The transverse-field Ising model on a ring of 6 with one edge capped, at Γ = 1.5

With Pauli matrices on 7 sites, H = C − Γ Σ Xᵢ and C = Σ J ZᵢZⱼ over 8 bonds:
J = 1 on 1–2, 1–6, 1–7, 2–3, 2–7, 3–4, 4–5, 5–6
Bound the lowest energy E₀.

Bounds are rounded outwards (lower ones down, upper ones up), and the values g(b) are rounded down before they are summed. Errors come from the printed bounds.

C is least, −6, in 4 configurations, such as {1,3,5} down, which frustrates 2–7. So −6 − 7×1.5 = −16.5 ≤ E₀ ≤ −10.5, the energy with every X = 1. Give each site half of its bonds' energy, of size at most ½Σ|J|. Xᵢ anticommutes with that, so E₀ ≥ −5×√(1.5² + 1²) − 2×√(1.5² + 1.5²) ≥ −13.257.

No off-diagonal element is positive, so E₀ ≥ min Hψ/ψ over configurations, for any ψ > 0 (Barta). Take ψ = r^(C/2) with r = 0.748. If flipping site i raises C by 2bᵢ, then Hψ/ψ = Σ g(bᵢ) with g(b) = −b/2 − 1.5×0.748ᵇ, which is at least −2.128 at b = 3, −1.84 at 2, −1.622 at 1, −1.5 at 0, −1.506 at −1, −1.681 at −2, −2.085 at −3. The worst configuration at each value of C:
C | configurations | down spins of the worst | Hψ/ψ
−6 | 4 | {1,3,5} | g(3) + 4g(2) + g(1) + g(0) ≥ −12.61
−4 | 10 | {1,2,3,5} | 4g(2) + g(1) + g(0) + g(−1) ≥ −11.988
−2 | 40 | {2,4} | g(3) + 2g(2) + 2g(0) + g(−1) + g(−2) ≥ −11.995
0 | 30 | {3,5} | 3g(2) + g(0) + g(−1) + g(−2) + g(−3) ≥ −12.292
2 | 20 | {1} | g(3) + 2g(0) + g(−1) + 3g(−2) ≥ −11.677
4 | 22 | {4} | g(2) + 2g(0) + 2g(−2) + 2g(−3) ≥ −12.372
8 | 2 | {} | 5g(−2) + 2g(−3) ≥ −12.575
So Barta's bound is E₀ ≥ −12.61.

The eigenvector certifies −11.74159 ≤ E₀ ≤ −11.74158. It has mean X ≈ 0.88, and weight ≈ 0.21 on the 4 minima of C. Optimized Barta and Rayleigh bounds, with sizes counted after symmetry, and errors from that upper end relative to the 1.24158 that it gains below −10.5:
  log ψ ∝ C (1 parameter): −12.602 (69%) and −11.696 (3.7%)
  a weight per bond (5 parameters): −12.418 (54%) and −11.704 (3.0%)
  + ZᵢZⱼ at distance 2 (9 parameters): −11.936 (16%) and −11.7384 (0.26%)
  + all ZᵢZⱼ (12 parameters): −11.803 (4.9%) and −11.74116 (0.034%)
  + any function of each bᵢ (13 parameters): −11.796 (4.4%) and −11.74128 (0.024%)
Minimizing ⟨H⟩ subject only to ⟨O†O⟩ ≥ 0 needs no enumeration. It gives −11.833 (7.4%; 40 moments) with O spanned by 1 and single Paulis, −11.833 (7.4%; 71 moments) with bond ZZ too and −11.7446 (0.24%; 340 moments, 0.1 s) with all bond strings.

The two simple lower bounds at other fields, each retuned, with wC shared out among the sites and the rest bounded by C's minimum:
Γ | w | anticommutation ≥ | r | Barta ≥ | E₀ ≤
0.25 | 0.25 | −7.17 | 0.42 | −6.55 | −6.35
1 | 1 | −10.68 | 0.671 | −9.78 | −8.87
3 | 1 | −22.52 | 0.8542 | −22.19 | −21.63
10 | 1 | −70.48 | 0.9518 | −70.39 | −70.19